BH₄⁸⁺ as a twisted bow tie: a lower bound from the local energy of a combination of Slater functions

An electron moves around these fixed nuclei, with positions (x, y, z) in bohr:
  1: charge 5 at (0, 0, 0)
  2: charge 1 at (0.24, 0, 0.522)
  3: charge 1 at (−0.24, 0, 0.522)
  4: charge 1 at (0, 0.24, −0.522)
  5: charge 1 at (0, −0.24, −0.522)
E is the ground-state energy. In atomic units, without the constant repulsion between the nuclei, H = −∇²/2 + V, where V is the sum over the nuclei of −(charge)/(distance from the nucleus). Write Δ for ∇².
A variational calculation with many Gaussians gives E ≈ −19.427 (computed). The task is to prove a lower bound without a basis set.

Terms that are alike share a coefficient, and are written as sums:
  Σ is over all the nuclei
  Σ_B is over nuclei 2, 3, 4 and 5
  Σ_K is over the pairs (2, 3) and (4, 5), 0.48 apart
  Σ_L is over the pairs (1, 2), (1, 3), (1, 4) and (1, 5), 0.57 apart
  Σ_T is over the triples (1, 2, 3) and (1, 4, 5)
Inside a sum, a, b and d are the electron's distances from the first, second and third nucleus. So |∇a| = 1 and Δa = 2/a, and c = ∇a·∇b is the cosine of the angle between the directions to the two nuclei. Also r² = x² + y² + z².

For a positive function P, which may have cusps but no kink across a surface, the local energy of φ = P is
  W = Hφ/φ = V − ΔP/(2P).
For any state ψ, integration by parts gives ⟨ψ|H − W|ψ⟩ = ∫|∇ψ − ψ∇φ/φ|²/2 ≥ 0, so E ≥ inf W (Barta's inequality). If P is a linear combination of fixed functions, W ≥ a given bound is one linear constraint on the coefficients for each point, so the best bound comes from linear programs, and needs no integrals. Only a few constraints are active. Adding a multiple of f to P changes W at the rate ((V − W)f − Δf/2)/P. The sum of these rates, weighted by the active constraints' Lagrange multipliers, is the rate at which the best bound starts to change, so it gives the coefficient's sign. The exception is an f that outgrows P far away, as a negative coefficient would then make P negative. Limits are for ε → 0⁺. Where W diverges, the constraint is that its leading coefficient is not negative, and the rates are those of that coefficient. The rates use the printed coefficients. Multipliers and optimized values are only computed. The multipliers add up to 1, apart from those where W diverges, and negligible ones are left out. “Proved” means that P > 0 and W ≥ the bound were verified for all configurations by interval arithmetic on boxes, with 1/r as a coordinate far away, and with each pole bounded through its coefficient. Proved bounds are rounded down, and the gaps and their percentages come from the bounds and E as printed.

Far away, W tends to −k²/2 if P falls off as exp(−kr), so the bound can only approach E if k ≤ √(−2E) ≈ 6.23. Start with equal orbitals on all the nuclei, P = Σ(exp(−5.9a)). At a nucleus, W has a pole with coefficient 5.9/P minus the charge. For one nucleus of each kind:
  nucleus 1: P ≈ 1.135, coefficient 0.198
  nucleus 2: P ≈ 1.096, coefficient 4.383
No pole is negative, and E ≥ −27 is proved, which leaves a gap of 7.6 to the computed E. W is lowest at (0, 0, −0.18), 0.18 from nucleus 1, which is constraint (1).

Each new term comes from a scan of simple ones, with exponents and constants sized from the variational calculation. Every candidate in turn is added, with all the coefficients roughly optimized, and is set aside if that fails or makes them very large. One of the rest is picked by how close its bound comes to the computed E, with a penalty for a long formula. The other candidates shown are sampled afterwards, favouring those that gain, but leaving out any that beat it or nearly tie. Pairs of the candidates shown are tried too, though some may be skipped. A pair is kept only if it looks clearly better than those tried that include the term picked and have no tiny coefficient. The search also tries dropping a term that it added earlier. These tries are reported only when they are adopted.

Round 1. About 70 candidates are tried for a term βf, including these:
  f = Σ_L(a² exp(−5.9b)), Δf = Σ_L((6 − 11.8a²/b + 34.81a² − 23.6ac) exp(−5.9b)). It outgrows P far away, so β ≥ 0.
  f = Σ_B(exp(−5.9a)/(1 + a)), Δf = Σ_B((−11.8/(a(1 + a)) + 34.81/(1 + a) − 2/(a(1 + a)²) + 11.8/(1 + a)² + 2/(1 + a)³) exp(−5.9a)).
  f = Σ_L(exp(−5.9a)/(0.3 + b)), Δf = Σ_L((−11.8/(a(0.3 + b)) + 34.81/(0.3 + b) − 2/(b(0.3 + b)²) + 11.8c/(0.3 + b)² + 2/(0.3 + b)³) exp(−5.9a)).
  f = Σ_K(ab exp(−10a − 10b)), Δf = Σ_K((2a/b + 2b/a − 20a(2 + c) − 20b(2 + c) + 2c + 200ab(1 + c)) exp(−10a − 10b)).
With all the coefficients optimized again:
  f | rate at (1) | best β | bound
  Σ_L(a² exp(−5.9b)) | −1.7 | no gain (meaning under about 1% of what is left to gain)
  Σ_B(exp(−5.9a)/(1 + a)) | −3.8 | −0.82 | −23.2
  Σ_L(exp(−5.9a)/(0.3 + b)) | 29 | 0.53 | −23.7
  Σ_K(ab exp(−10a − 10b)) | −0.0034 | −190 | −26.3
Keep Σ_B(exp(−5.9a)/(1 + a)), so that P = Σ(exp(−5.9a)) + β Σ_B(exp(−5.9a)/(1 + a)).
With β = −0.81, E ≥ −23.3 is proved, which leaves a gap of 3.9.
At the optimum, the active constraints are:
  (1) (0, 0, 0.22), 0.22 from nucleus 1: multiplier 1
  (2) (ε, 0.24, −0.522), on nucleus 4: the coefficient of 1/ε in W, multiplier 0.23

Round 2. About 70 candidates are tried for a term γf, including these:
  f = Σ_L(exp(−2.95a − 2.95b)), Δf = Σ_L((−5.9/a − 5.9/b + 17.405(1 + c)) exp(−2.95a − 2.95b)).
  f = Σ_T(exp(−2a − 2b − 2d)).
  f = Σ_K(exp(−2.95a − 2.95b)/(a + b)), Δf = Σ_K((−5.9/(a(a + b)) − 5.9/(b(a + b)) + 17.405(1 + c)/(a + b) − 2/(a(a + b)²) − 2/(b(a + b)²) + 11.8(1 + c)/(a + b)² + 4(1 + c)/(a + b)³) exp(−2.95a − 2.95b)).
  f = Σ_K(exp(−5.9a − 2.95b) + exp(−2.95a − 5.9b)), Δf = Σ_K((−11.8/a − 5.9/b + 8.7025(5 + 4c)) exp(−5.9a − 2.95b) + (−5.9/a − 11.8/b + 8.7025(5 + 4c)) exp(−2.95a − 5.9b)).
  f = Σ_L(exp(−4.72a − 1.18b)), Δf = Σ_L((−9.44/a − 2.36/b + 1.3924(17 + 8c)) exp(−4.72a − 1.18b)).
  f = Σ_K(ab exp(−2.95a − 2.95b)), Δf = Σ_K((2a/b + 2b/a − 5.9a(2 + c) − 5.9b(2 + c) + 2c + 17.405ab(1 + c)) exp(−2.95a − 2.95b)). It outgrows P far away, so γ ≥ 0.
  f = Σ_T(abd exp(−2a − 2b − 2d)).
With all the coefficients optimized again:
  f | rates at (1), (2) | weighted sum | best γ | bound
  Σ_L(exp(−2.95a − 2.95b)) | 8.9, 0.96 | 9.1 | 0.20 | −22.2
  Σ_T(exp(−2a − 2b − 2d)) | 3.6, 0.35 | 3.7 | 0.39 | −22.6
  Σ_K(exp(−2.95a − 2.95b)/(a + b)) | −3.8, 7.6 | −2.1 | −0.10 | −23.0
  Σ_K(exp(−5.9a − 2.95b) + exp(−2.95a − 5.9b)) | −1.9, 4.9 | −0.77 | −0.28 | −23.0
  Σ_L(exp(−4.72a − 1.18b)) | 11, −0.38 | 11 | 1.0 | −20.4
  Σ_K(ab exp(−2.95a − 2.95b)) | −0.054, −0.47 | −0.16 | no gain
  Σ_T(abd exp(−2a − 2b − 2d)) | −0.13, −0.15 | −0.16 | no gain
Keep Σ_L(exp(−4.72a − 1.18b)), so that P = Σ(exp(−5.9a)) + β Σ_B(exp(−5.9a)/(1 + a)) + γ Σ_L(exp(−4.72a − 1.18b)).
With γ = 0.99 and β = −0.8, E ≥ −20.46 is proved, which leaves a gap of 1.0.
At the optimum, the active constraints are:
  (1) (0.29, 0, −0.04), 0.29 from nucleus 1: multiplier 1
  (2) (ε, 0, 0), on nucleus 1: the coefficient of 1/ε in W, multiplier 3.2
  (3) (ε, 0.24, −0.522), on nucleus 4: the coefficient of 1/ε in W, multiplier 0.11

Round 3. So far k = 5.9. Try other values in P = Σ(exp(−ka)) + β Σ_B(exp(−ka)/(1 + a)) + γ Σ_L(exp(−0.8ka − 0.2kb)), optimizing the coefficients for each:
  k = 4.4: −45.95
  k = 4.9: −30.26
  k = 5.4: −23.63
  k = 5.8: set aside (meaning that the optimization failed, or made a coefficient far larger)
  k = 5.9: −20.44
  k = 6.2: set aside
So k stays at 5.9.

Round 4. About 70 candidates are tried for a term δf, including these:
  f = Σ_L(exp(−1.18a − 4.72b)), Δf = Σ_L((−2.36/a − 9.44/b + 1.3924(17 + 8c)) exp(−1.18a − 4.72b)).
  f = exp(−5.9√(0.2 + r²)), Δf = (34.81r²/(0.2 + r²) + 5.9r²/((0.2 + r²)√(0.2 + r²)) − 17.7/√(0.2 + r²)) exp(−5.9√(0.2 + r²)).
  f = exp(−5.9√(0.05 + r²)), Δf = (34.81r²/(0.05 + r²) + 5.9r²/((0.05 + r²)√(0.05 + r²)) − 17.7/√(0.05 + r²)) exp(−5.9√(0.05 + r²)).
  f = Σ_B(exp(−10a)), Δf = Σ_B((100 − 20/a) exp(−10a)).
With all the coefficients optimized again:
  f | rates at (1), (2), (3) | weighted sum | best δ | bound
  Σ_L(exp(−1.18a − 4.72b)) | −1.1, −0.33, 4.4 | −1.7 | −0.42 | −20.06
  exp(−5.9√(0.2 + r²)) | 0.411, −0.116, −0.0386 | 0.036 | no gain
  exp(−5.9√(0.05 + r²)) | 0.82, −0.43, −0.075 | −0.56 | −12 | −20.14
  Σ_B(exp(−10a)) | −0.44, −0.021, 22 | 1.9 | 0.36 | −19.96
Keep Σ_B(exp(−10a)), so that P = Σ(exp(−5.9a)) + β Σ_B(exp(−5.9a)/(1 + a)) + γ Σ_L(exp(−4.72a − 1.18b)) + δ Σ_B(exp(−10a)).
With δ = 0.37, γ = 1.3 and β = −1.27, E ≥ −19.97 is proved, which leaves a gap of 0.54.
At the optimum, the active constraints are:
  (1) (0.36, 0, −0.04), 0.36 from nucleus 1: multiplier 0.94
  (2) (0, 0.09, −0.51), 0.15 from nucleus 4: multiplier 0.06
  (3) (ε, 0, 0), on nucleus 1: the coefficient of 1/ε in W, multiplier 1.1

Round 5. About 70 candidates are tried for a term ηf, including these:
  f = Σ_L(b exp(−5.9a)), Δf = Σ_L((2/b − 11.8b/a + 34.81b − 11.8c) exp(−5.9a)). It outgrows P far away, so η ≥ 0.
  f = Σ_L(exp(−1.18a − 4.72b)).
  f = exp(−5.9√(0.2 + r²)).
With all the coefficients optimized again:
  f | rates at (1), (2), (3) | weighted sum | best η | bound
  Σ_L(b exp(−5.9a)) | 0.71, −2.7, 0.56 | 1.1 | 2.5 | −19.67
  Σ_L(exp(−1.18a − 4.72b)) | −0.734, 17.7, −0.277 | 0.067 | no gain
  exp(−5.9√(0.2 + r²)) | 0.39, −0.042, −0.097 | 0.26 | 0.62 | −19.82
Keep Σ_L(b exp(−5.9a)), so that P = Σ(exp(−5.9a)) + β Σ_B(exp(−5.9a)/(1 + a)) + γ Σ_L(exp(−4.72a − 1.18b)) + δ Σ_B(exp(−10a)) + η Σ_L(b exp(−5.9a)).
With η = 2, δ = −0.1, γ = 8 and β = −0.53, E ≥ −19.68 is proved, which leaves a gap of 0.25.
At the optimum, the active constraints are:
  (1) (0, 0.16, 0.01), 0.16 from nucleus 1: multiplier 0.84
  (2) (0, 0, −0.47), 0.25 from nuclei 4 and 5: multiplier 0.16
  (3) (0.24 + ε, 0, 0.522), on nucleus 2: the coefficient of 1/ε in W, multiplier 0.032

Round 6. The term Σ_B(exp(−5.9a)/(1 + a)) now adds little, as the others alone can reach −19.669.
Drop it, so that P = Σ(exp(−5.9a)) + γ Σ_L(exp(−4.72a − 1.18b)) + δ Σ_B(exp(−10a)) + η Σ_L(b exp(−5.9a)).
With η = 3.4, δ = −0.4 and γ = 12.5, E ≥ −19.68 is proved, which leaves a gap of 0.25.
At the optimum, the active constraints are:
  (1) (0.15, 0, −0.01), 0.15 from nucleus 1: multiplier 0.8
  (2) (0, 0.1, 0.46), 0.27 from nuclei 2 and 3: multiplier 0.2
  (3) (0.24 + ε, 0, 0.522), on nucleus 2: the coefficient of 1/ε in W, multiplier 0.039

Round 7. About 70 candidates are tried for a term βf, including these:
  f = Σ_L(exp(−5.9a)/(1 + b)), Δf = Σ_L((−11.8/(a(1 + b)) + 34.81/(1 + b) − 2/(b(1 + b)²) + 11.8c/(1 + b)² + 2/(1 + b)³) exp(−5.9a)).
  f = Σ_K(exp(−2.95a − 2.95b)), Δf = Σ_K((−5.9/a − 5.9/b + 17.405(1 + c)) exp(−2.95a − 2.95b)).
  f = r² exp(−5.9√(0.05 + r²)), Δf = (6 + 34.81r⁴/(0.05 + r²) + 5.9r⁴/((0.05 + r²)√(0.05 + r²)) − 41.3r²/√(0.05 + r²)) exp(−5.9√(0.05 + r²)). It outgrows P far away, so β ≥ 0.
  f = exp(−5.9√(0.05 + r²)).
  f = Σ_K(ab exp(−2.95a − 2.95b)). It outgrows P far away, so β ≥ 0.
  f = Σ_K(exp(−5.9b)/(0.3 + a) + exp(−5.9a)/(0.3 + b)), Δf = Σ_K((−11.8/(a(0.3 + b)) + 34.81/(0.3 + b) − 2/(b(0.3 + b)²) + 11.8c/(0.3 + b)² + 2/(0.3 + b)³) exp(−5.9a) + (−11.8/(b(0.3 + a)) + 34.81/(0.3 + a) − 2/(a(0.3 + a)²) + 11.8c/(0.3 + a)² + 2/(0.3 + a)³) exp(−5.9b)).
With all the coefficients optimized again:
  f | rates at (1), (2), (3) | weighted sum | best β | bound
  Σ_L(exp(−5.9a)/(1 + b)) | 0.085, −0.19, −0.020 | 0.029 | no gain
  Σ_K(exp(−2.95a − 2.95b)) | −0.094, 1.0, 0.17 | 0.13 | 0.97 | −19.615
  r² exp(−5.9√(0.05 + r²)) | −0.024, 0.019, −0.0032 | −0.016 | no gain
  exp(−5.9√(0.05 + r²)) | 0.046, −0.028, −0.0096 | 0.031 | 0.38 | −19.662
  Σ_K(ab exp(−2.95a − 2.95b)) | −0.021, 0.027, −0.043 | −0.013 | no gain
  Σ_K(exp(−5.9b)/(0.3 + a) + exp(−5.9a)/(0.3 + b)) | −0.27, 2.7, 2.4 | 0.42 | 1.9 | −19.632
Keep Σ_K(exp(−2.95a − 2.95b)), so that P = Σ(exp(−5.9a)) + γ Σ_L(exp(−4.72a − 1.18b)) + δ Σ_B(exp(−10a)) + η Σ_L(b exp(−5.9a)) + β Σ_K(exp(−2.95a − 2.95b)).
With β = 1, η = 7.7, δ = −0.29 and γ = 26, E ≥ −19.616 is proved, which leaves a gap of 0.19.

In all, P = Σ(exp(−5.9a)) + 26 Σ_L(exp(−4.72a − 1.18b)) − 0.29 Σ_B(exp(−10a)) + 7.7 Σ_L(b exp(−5.9a)) + Σ_K(exp(−2.95a − 2.95b))
gives E ≥ −19.616. The gap is 0.97% of the binding energy, −E.